Three-spin clusters in a Heisenberg magnet on a graph of six sites and seven bonds

Site i has spin sᵢ and spin vector Sᵢ (ħ = 1). Enclose the lowest eigenvalue E₀ of
  (a) H = 2S₁·S₂ + 3S₁·S₃ + 3S₂·S₄ + S₃·S₄ + S₃·S₅ + S₄·S₅ + 2S₅·S₆, with all spins 1/2
  (b) H = 3S₁·S₂ + S₁·S₃ + S₂·S₄ + 2S₃·S₄ + 2S₃·S₅ + 2S₄·S₅ + 3S₅·S₆, with all spins 1/2
  (c) H = S₁·S₂ + S₁·S₃ + 2S₂·S₄ + 6S₃·S₄ + 6S₃·S₅ + S₄·S₅ + S₅·S₆, with all spins 1/2

Bounds are rounded outwards (lower ones down, upper ones up). Percentages come from the rounded numbers as printed.

(a) Giving each term its own lowest eigenvalue, E₀ ≥ −39/4. On the doublets of three spins ½, the swaps 2Sᵢ·Sⱼ + ½ act as reflections in mirrors 60° apart. So a cluster with couplings u, v, w has the levels −(u + v + w)/4 ± R/2, with R² = u² + v² + w² − uv − uw − vw, and a quartet at (u + v + w)/4. Split H into these parts:
  (3/2)S₁·S₂ + 3S₁·S₃ has R² = 9/4 + 9 − 9/2 = 27/4, minimum −9/8 − 3√3/4
  (1/2)S₁·S₂ + S₂·S₄ has R² = 1/4 + 1 − 1/2 = 3/4, minimum −3/8 − √3/4
  (4/3)S₂·S₄ + (2/3)S₃·S₄ has R² = 16/9 + 4/9 − 8/9 = 4/3, minimum −1/2 − √3/3
  (2/3)S₂·S₄ + (1/3)S₄·S₅ has R² = 4/9 + 1/9 − 2/9 = 1/3, minimum −1/4 − √3/6
  (1/3)S₃·S₄ + (1/3)S₃·S₅ + (1/3)S₄·S₅ has R² = 1/9 + 1/9 + 1/9 − 1/9 − 1/9 − 1/9 = 0, minimum −1/4
  (2/3)S₃·S₅ + (4/3)S₅·S₆ has R² = 4/9 + 16/9 − 8/9 = 4/3, minimum −1/2 − √3/3
  (1/3)S₄·S₅ + (2/3)S₅·S₆ has R² = 1/9 + 4/9 − 2/9 = 1/3, minimum −1/4 − √3/6
The shared terms add up: 3/2 + 1/2 = 2 for S₁·S₂; 1 + 4/3 + 2/3 = 3 for S₂·S₄; 2/3 + 1/3 = 1 for S₃·S₄; 1/3 + 1/3 + 1/3 = 1 for S₄·S₅; 1/3 + 2/3 = 1 for S₃·S₅; 4/3 + 2/3 = 2 for S₅·S₆. So E₀ ≥ −13/4 − 2√3 ≥ −6.7142.

For an upper bound, take a + 3b, where a = (1,2)(3,4)(5,6), b = (1,3)(2,4)(5,6) are products of singlets (↑↓ − ↓↑)/√2. Between two of them, Sᵢ·Sⱼ is −3/4 or 3/4 times the overlap if their bonds link i to j in an odd or even number of steps, and otherwise 0. So
  ⟨a|H|a⟩ = (3/4)(−2 − 1 − 2) = −15/4
  ⟨a|b⟩ = 1/2, ⟨a|H|b⟩ = (3/8)(−2 − 3 − 3 − 1 − 2) = −33/8
  ⟨b|H|b⟩ = (3/4)(−3 − 3 − 2) = −6
and ⟨H⟩ = [−15/4 + 6·(−33/8) + 9·(−6)]/[1 + 6·(1/2) + 9] = −165/26 ≤ −6.3461.

Hence −6.7142 ≤ E₀ ≤ −6.3461, a gap of 5.8% of the trial energy's depth below the spectrum's mean (at 0). Numerically (uncertified) E₀ ≈ −6.3928, so the lower bound has 87% of the slack.

(b) Term by term, E₀ ≥ −21/2. Split H into these parts:
  3S₅·S₆ ≥ −9/4
  (3/2)S₁·S₂ + S₁·S₃ has R² = 9/4 + 1 − 3/2 = 7/4, minimum −5/8 − √7/4
  (3/2)S₁·S₂ + S₂·S₄ has R² = 7/4, minimum −5/8 − √7/4
  2S₃·S₄ + 2S₃·S₅ + 2S₄·S₅ has R² = 4 + 4 + 4 − 4 − 4 − 4 = 0, minimum −3/2
Here 3/2 + 3/2 = 3 for S₁·S₂. So E₀ ≥ −5 − √7/2 ≥ −6.3229.

For an upper bound, take 4a + b, where a = (1,2)(3,4)(5,6), b = (1,3)(2,4)(5,6). So
  ⟨a|H|a⟩ = (3/4)(−3 − 2 − 3) = −6
  ⟨a|b⟩ = 1/2, ⟨a|H|b⟩ = (3/8)(−3 − 1 − 1 − 2 − 3) = −15/4
  ⟨b|H|b⟩ = (3/4)(−1 − 1 − 3) = −15/4
and ⟨H⟩ = [16·(−6) + 8·(−15/4) − 15/4]/[16 + 8·(1/2) + 1] = −173/28 ≤ −6.1785.

Hence −6.3229 ≤ E₀ ≤ −6.1785, a gap of 2.3% of the trial energy's depth below the spectrum's mean (at 0). Numerically E₀ ≈ −6.1926, so the lower bound has 90% of the slack.

(c) Term by term, E₀ ≥ −27/2. Split H into these parts:
  S₁·S₂ + S₂·S₄ has R² = 1 + 1 − 1 = 1, minimum −1
  (1/2)S₁·S₃ + (1/2)S₃·S₄ has R² = 1/4 + 1/4 − 1/4 = 1/4, minimum −1/2
  (1/2)S₁·S₃ + (1/2)S₃·S₅ has R² = 1/4, minimum −1/2
  S₂·S₄ + S₃·S₄ has R² = 1, minimum −1
  (9/2)S₃·S₄ + (9/2)S₃·S₅ + S₄·S₅ has R² = 81/4 + 81/4 + 1 − 81/4 − 9/2 − 9/2 = 49/4, minimum −17/4
  S₃·S₅ + S₅·S₆ has R² = 1, minimum −1
Here 1 + 1 = 2 for S₂·S₄; 1/2 + 1/2 = 1 for S₁·S₃; 1/2 + 1 + 9/2 = 6 for S₃·S₄; 1/2 + 9/2 + 1 = 6 for S₃·S₅. So E₀ ≥ −33/4 = −8.25.

For an upper bound, take 3a − 3b + c, where a = (1,2)(3,4)(5,6), b = (1,6)(2,4)(3,5), c = (1,3)(2,5)(4,6). So
  ⟨a|H|a⟩ = (3/4)(−1 − 6 − 1) = −6
  ⟨a|b⟩ = −1/4, ⟨a|H|b⟩ = (−3/16)(−1 − 1 − 2 − 6 − 6 + 1 − 1) = 3
  ⟨a|c⟩ = 1/4, ⟨a|H|c⟩ = (3/16)(−1 − 1 − 2 − 6 − 6 + 1 − 1) = −3
  ⟨b|H|b⟩ = (3/4)(−2 − 6) = −6
  ⟨b|c⟩ = −1/4, ⟨b|H|c⟩ = (−3/16)(−1 − 1 − 2 − 6 − 6 + 1 − 1) = 3
  ⟨c|H|c⟩ = (3/4)(−1) = −3/4
and ⟨H⟩ = [9·(−6) − 18·3 + 6·(−3) + 9·(−6) − 6·3 − 3/4]/[9 − 18·(−1/4) + 6·(1/4) + 9 − 6·(−1/4) + 1] = −15/2 = −7.5.

Hence −8.25 ≤ E₀ ≤ −7.5, a gap of 10% of the trial energy's depth below the spectrum's mean (at 0). Numerically E₀ ≈ −7.5428, so the lower bound has 94% of the slack.